Certifying the spin gap of 1H-1,2,4-triazole in the Pariser–Parr–Pople model

The molecule is C₂H₃N₃, with the SMILES c1nc[nH]n1. Its five heavy atoms, numbered in that order, have one π orbital each, and the five bonds are 1–2–3–4–5 and 1–5. The Hamiltonian is H = −t Σ hᵢⱼ + Σ εᵢnᵢ + U Σ nᵢ↑nᵢ↓ + Σ Vᵢⱼ(nᵢ − zᵢ)(nⱼ − zⱼ), where hᵢⱼ = Σσ (c†ᵢσ cⱼσ + h.c.) hops along a bond. Here t = 2.4 eV and U = 8 eV. The site energy εᵢ is −2 eV on nitrogens 2 and 5, −8 eV on nitrogen 4, and 0 elsewhere. The core charge zᵢ is 2 on atom 4, and 1 elsewhere. The geometry is idealized as flat, with bonds of 1.4 Å and regular rings. The last sum has each pair of atoms once. At r Å apart, Vᵢⱼ is the screened form U/(2√(1 + 0.6117r²)) rounded to 0.01 eV, which at the shortest distances gives 2.70 eV at 1.40 Å and 1.97 eV at 2.265 Å.

For six π electrons in this finite lattice model, E(S) is the lowest energy with total spin S. Which spin lies lowest, and by how much?

Bounds are rounded outwards (lower ones down, upper ones up). Gaps and percentages come from the rounded numbers.

The Hückel levels are −9.539, −4.436, −2.674, 1.633 and 3.017 eV, so six free electrons close a shell below a gap of 4.307 eV. Atom by atom, the frontier orbitals are (0.34, −0.36, −0.44, −0.13, 0.74) at −2.674 eV and (0.42, 0.18, −0.70, 0.29, −0.47) at 1.633 eV.

S | multiplets | free electrons | E(S) ≤ (numerical eigenvector)
0 | 50 | −33.30 | −21.704
1 | 45 | −28.99 | −18.509
2 | 5 | −21.54 | −14.223

The trial states suggest Δ = E(1) − E(0) ≈ 3.195 eV, but a positive lower bound on Δ needs a lower bound on E(1) above −21.704 eV. We minimize ⟨H⟩ over moments for which ⟨A†B⟩ is a positive semidefinite matrix, and verify the dual solution in interval arithmetic. The sector enters as ⟨A†Z⟩ = 0 for Z = Σnᵢ − 6 and the total Sᶻ − S and S⁺, which annihilate a multiplet's top state. Operators that lead to an impossible sector are set to annihilate the state. Rung 0 draws A and B from 1, cᵢσ, nᵢ, nᵢ↑nᵢ↓, cᵢ↑cᵢ↓ and the spins Sᵢ, and each later rung adds a family, all together with adjoints, spin-rotated images and i ↔ j.

rung | added | moments | seconds | E(0) ≥ | E(1) ≥ | Δ ≥ | Δ ≤
0 | – | 80 and 145 | 0.2 | −25.496 | −21.154 | 0.550 | 6.987
1 | nᵢ↓cᵢ↑ on the 5 atoms | 110 and 205 | 0.2 | −22.428 | −19.378 | 2.326 | 3.919
2 | c†c and cc on all 10 pairs (the D, Q and G conditions) | 260 and 595 | 2.1 | −21.741 | −18.510 | 3.194 | 3.232
3 | Sᶻᵢcⱼ↑ + S⁻ᵢcⱼ↓ on the 5 bonds | 325 and 725 | 2.9 | −21.741 | −18.510 | 3.194 | 3.232
4 | nᵢcⱼ↑ on the 5 bonds | 440 and 965 | 3.9 | −21.738 | −18.510 | 3.194 | 3.229
5 | c†ⱼ↓cᵢ↑cᵢ↓ on the 5 bonds | 595 and 1275 | 6.2 | −21.715 | −18.510 | 3.194 | 3.206

Rung 0 is the first to prove Δ > 0, and the last bracket is 0.38% as wide as the expected gap. For the other spins, a certified diagonalization gives E(2) ≥ −14.224 eV. So the ground state is a singlet, and these bounds put every other spin at least 3.194 eV higher. Here the sectors are small enough for verified Cholesky factorizations of H − E. With the numerical eigenvectors they give −21.7050 ≤ E(0) ≤ −21.7049 eV and −18.5093 ≤ E(1) ≤ −18.5092 eV, so 3.1956 ≤ Δ ≤ 3.1958 eV. The differences of each rung's two lower bounds, 3.050, 3.231, 3.231, 3.228 and 3.205 eV from rung 1 on, are only estimates. At rung 5, a rotation-invariant mixture with only ⟨S²⟩ ≥ 2 has 595 moments and gives E(1) ≥ −19.355 eV, a loss of 0.845 eV. Keeping Sᶻ = 1 but dropping the condition on S⁺ gives −18.510 eV, with no loss at these digits.

Some uncertified moments at rung 5, beside the trial states', are:

moment | S = 0, optimum | S = 0, trial | S = 1, optimum | S = 1, trial
⟨Sᶻ₁⟩ | 0.000 | 0.000 | 0.160 | 0.160
⟨Sᶻ₂⟩ | 0.000 | 0.000 | 0.009 | 0.009
⟨Sᶻ₃⟩ | 0.000 | 0.000 | 0.348 | 0.347
⟨Sᶻ₄⟩ | 0.000 | 0.000 | 0.107 | 0.107
⟨Sᶻ₅⟩ | 0.000 | 0.000 | 0.377 | 0.377
⟨h₁₂⟩ | 1.114 | 1.114 | 1.406 | 1.406
⟨h₁₅⟩ | 1.417 | 1.421 | 0.451 | 0.451
⟨h₂₃⟩ | 1.364 | 1.367 | 0.833 | 0.833
⟨h₃₄⟩ | 1.073 | 1.074 | 0.457 | 0.457
⟨h₄₅⟩ | 0.861 | 0.861 | 0.668 | 0.668
electrons per orbital at −4.436 | 1.946 | 1.948 | 1.859 | 1.859
electrons per orbital at −2.674 | 1.890 | 1.892 | 1.059 | 1.059
electrons per orbital at 1.633 | 0.150 | 0.148 | 0.965 | 0.965
electrons per orbital at 3.017 | 0.062 | 0.061 | 0.139 | 0.139